Ground state of 6 logarithmic charges on the interval (−1, 1) beside 3 fixed charges

6 classical unit charges move on the interval (−1, 1), with the pair energy −ln|x − x′|. Each also has the energy U(x) = −ln|x + 1| − 5 ln|x| − 3 ln|x − 1|, from a charge 1 fixed at −1, a charge 5 fixed at 0 and a charge 3 fixed at 1. Find the lowest energy E₀, and how many charges lie on each side of 0.

Bounds, including the cost of any other n, are rounded outwards (lower ones down, upper ones up). Gaps come from the printed bounds.

With the order fixed, and the number n of charges left of 0, every term is convex, so the energy lies above its tangent plane and a stationary point is that sector's minimum. Following Stieltjes, let y = Π(x − x_i). The force on x_i from the other mobile charges is y″/(2y′), and must equal U′ = −1/(x + 1) − 5/x − 3/(x − 1). So (x³ − x)y″ + (18x² + 4x − 10)y′ vanishes at all 6 zeros of y, and is a multiple of y. The leading power fixes the factor as 138x + λ, with λ still free.

Moving 138xy to the left leaves a tridiagonal eigenvalue problem for λ:
1 ↦ −138x
x ↦ −120x² + 4x − 10
x² ↦ −100x³ + 8x² − 22x
x³ ↦ −78x⁴ + 12x³ − 36x²
x⁴ ↦ −54x⁵ + 16x⁴ − 52x³
x⁵ ↦ −28x⁶ + 20x⁵ − 70x⁴
x⁶ ↦ 24x⁶ − 90x⁵
The leading minors of λ minus this matrix, by the three-term recursion, are
λ
λ² − 4λ − 1380
λ³ − 12λ² − 3988λ + 11040
λ⁴ − 24λ³ − 7444λ² + 73296λ + 4835520
λ⁵ − 40λ⁴ − 11116λ³ + 241072λ² + 19838112λ − 122146560
λ⁶ − 60λ⁵ − 14096λ⁴ + 554112λ³ + 43154992λ² − 795967680λ − 15835334400
λ⁷ − 84λ⁶ − 15176λ⁵ + 993216λ⁴ + 57868624λ³ − 2439188928λ² − 46724152320λ + 687857356800

The last has 7 real roots. Each gives a y with a different n, as isolating its zeros in interval arithmetic shows, so every sector is covered. Σx and E use the unrounded zeros.
λ | Σx | zeros | n | E, at least
−95.167 | −4.256 | −0.972, −0.907, −0.808, −0.681, −0.53, −0.358 | 6 | 33.7447
−59.329 | −2.976 | −0.967, −0.892, −0.777, −0.626, −0.441, 0.726 | 5 | 26.9063
−24.354 | −1.727 | −0.961, −0.871, −0.731, −0.541, 0.586, 0.791 | 4 | 24.293222
10.571 | −0.48 | −0.952, −0.839, −0.656, 0.472, 0.668, 0.828 | 3 | 25.7230
46.27 | 0.795 | −0.937, −0.781, 0.381, 0.56, 0.719, 0.854 | 2 | 31.2177
83.437 | 2.123 | −0.905, 0.309, 0.47, 0.62, 0.756, 0.873 | 1 | 40.9733
122.571 | 3.52 | 0.253, 0.395, 0.534, 0.665, 0.785, 0.888 | 0 | 55.3912
Each sector attains its E, so 24.293222 ≤ E₀ ≤ 24.293223, with n = 4. Any other n costs at least 1.4 more. For n = 4, y ≈ x⁶ + 1.727x⁵ − 0.2482x⁴ − 1.678x³ − 0.4810x² + 0.3738x + 0.1535.

Cluster bounds, for comparison. Averaging over all subsets of m charges, E is 30/(m(m − 1)) times the mean energy of a subset in the weaker field tU, with t = (m − 1)/5. The same equation gives a subset's minimum. The last column is the gap per pair, relative to the unit coupling.
m | t | best positions | minimum | factor | lower bound | gap
2 | 1/5 | −0.902, 0.718 | 0.68209 | 15 | 10.231 | 94%
3 | 2/5 | −0.941, −0.648, 0.723 | 3.51814 | 5 | 17.590 | 45%
4 | 3/5 | −0.955, −0.797, −0.537, 0.725 | 8.78246 | 5/2 | 21.956 | 16%
5 | 4/5 | −0.954, −0.823, −0.609, 0.564, 0.795 | 15.35928 | 3/2 | 23.038 | 8.4%